Certifying the spin gap of 1,3,5-triphenylbenzene in the Pariser–Parr–Pople model

The molecule is C₂₄H₁₈, with the SMILES c1ccc(-c2cc(-c3ccccc3)cc(-c3ccccc3)c2)cc1. Its 24 carbons, numbered in that order, have one π orbital each, and the 27 bonds are 1–2–…–13, 14–15–…–21, 23–24, 1–24, 4–23, 5–22, 7–14, 8–13, 15–22 and 16–21. The Hamiltonian is H = −t Σ hᵢⱼ + U Σ nᵢ↑nᵢ↓ + Σ Vᵢⱼ(nᵢ − 1)(nⱼ − 1), where hᵢⱼ = Σσ (c†ᵢσ cⱼσ + h.c.) hops along a bond. Here t = 2.4 eV and U = 8 eV. The geometry is idealized as flat, with bonds of 1.4 Å, regular rings and radial bonds from the rings; 3–4–5–6, 6–7–8–13 and 14–15–16–21 are trans. The last sum has each pair of atoms once. At r Å apart, Vᵢⱼ is the screened form U/(2√(1 + 0.6117r²)) rounded to 0.01 eV, which at the shortest distances gives 2.70 eV at 1.40 Å, 1.87 eV at 2.42 Å and 1.66 eV at 2.80 Å.

For 24 π electrons in this finite lattice model, E(M) is the lowest energy with Sᶻ = M, that is, with total spin at least M. Is the ground state a singlet, and by what margin?

Bounds are rounded outwards (lower ones down, upper ones up). Gaps and percentages come from the rounded numbers.

The Hückel levels are ±5.808, ±5.126 (twice), ±4.374, ±3.394 (twice), ±2.400 (three times), ±2.177 and ±1.589 (twice) eV, so 24 free electrons close a shell below a gap of 3.178 eV. Atoms 1, 3, 5, 7, 9, 11, 13, 15, 17, 19, 21 and 23 form one sublattice, against 12 in the other, so Ovchinnikov's rule suggests S = 0.

Free electrons have −79.55 eV at M = 0 and −76.38 eV at M = 1. With the interaction, matrix-product states of bond dimension 200 give E(0) ≤ −51.606 eV and E(1) ≤ −49.352 eV.

The trial states suggest Δ = E(1) − E(0) ≈ 2.254 eV, but a positive lower bound on Δ needs a lower bound on E(1) above −51.606 eV. We minimize ⟨H⟩ over moments for which ⟨A†B⟩ is a positive semidefinite matrix, and verify the dual solution in interval arithmetic. The sector enters as ⟨A†Z⟩ = 0 for Z = Σnᵢ − 24 and, for M = 1, the total Sᶻ − 1. Moments are averaged over particle–hole conjugation and the six permutations of the atoms that preserve H. Rung 0 draws A and B from 1, cᵢσ, nᵢ, nᵢ↑nᵢ↓, cᵢ↑cᵢ↓ and the spins Sᵢ, and each later rung adds a family, all together with adjoints, spin-rotated images and i ↔ j.

rung | added | moments | seconds | E(0) ≥ | E(1) ≥ | Δ ≥ | Δ ≤
0 | – | 248 and 434 | 0.6 | −79.554 | −76.376 | −24.770 | 30.202
1 | nᵢ↓cᵢ↑ on the 24 atoms | 320 and 586 | 0.9 | −57.390 | −56.282 | −4.676 | 8.038
2 | c†ᵢσ cⱼσ′ and cᵢσ cⱼσ′ on the 27 bonds | 786 and 1631 | 8.6 | −54.917 | −53.613 | −2.007 | 5.565
3 | Sᶻᵢcⱼ↑ + S⁻ᵢcⱼ↓ on the 27 bonds | 1091 and 2254 | 17 | −53.381 | −51.899 | −0.293 | 4.029
4 | nᵢcⱼ↑ on the 27 bonds | 1606 and 3301 | 60 | −53.029 | −51.536 | 0.070 | 3.677

Rung 4 is the first to prove Δ > 0, and the last bracket is 160% as wide as the expected gap. So the ground state is a singlet, as the sublattice count suggested, and these bounds put every other spin at least 0.070 eV higher. The differences of each rung's two lower bounds, 1.108, 1.304, 1.482 and 1.493 eV from rung 1 on, are only estimates. At rung 2, a rotation-invariant mixture with only ⟨S²⟩ ≥ 2 has 786 moments and gives E(1) ≥ −54.871 eV, a loss of 1.258 eV.

Some uncertified moments at rung 4, beside the symmetry-averaged trial states', are:

moment | M = 0, optimum | M = 0, trial | M = 1, optimum | M = 1, trial
⟨Sᶻ₁⟩ | 0.000 | 0.000 | 0.057 | 0.056
⟨Sᶻ₂⟩ | 0.000 | 0.000 | 0.008 | −0.008
⟨Sᶻ₃⟩ | 0.000 | 0.000 | 0.044 | 0.045
⟨Sᶻ₄⟩ | 0.000 | 0.000 | 0.031 | 0.017
⟨Sᶻ₅⟩ | 0.000 | 0.000 | 0.028 | 0.054
⟨Sᶻ₆⟩ | 0.000 | 0.000 | 0.113 | 0.134
⟨h₁₂⟩ | 1.220 | 1.233 | 1.167 | 1.182
⟨h₂₃⟩ | 1.255 | 1.256 | 1.257 | 1.275
⟨h₃₄⟩ | 1.146 | 1.175 | 1.059 | 1.063
⟨h₄₅⟩ | 0.733 | 0.647 | 0.844 | 0.813
⟨h₅₆⟩ | 1.152 | 1.181 | 1.050 | 0.994

For the plain Hubbard model on the same graph, in units of t, the first rungs give these lower bounds on Δ.

model | E(0) ≤ | E(1) ≤ | difference | rung 1 | rung 2 | rung 3
Hubbard, U = 1t | −27.490 | −26.286 | 1.204 | 0.460 | 0.484 | 0.800
Hubbard, U = 2t | −22.663 | −21.666 | 0.997 | −0.482 | −0.440 | 0.282
Hubbard, U = 4t | −15.496 | −14.904 | 0.592 | −1.924 | −1.887 | −0.581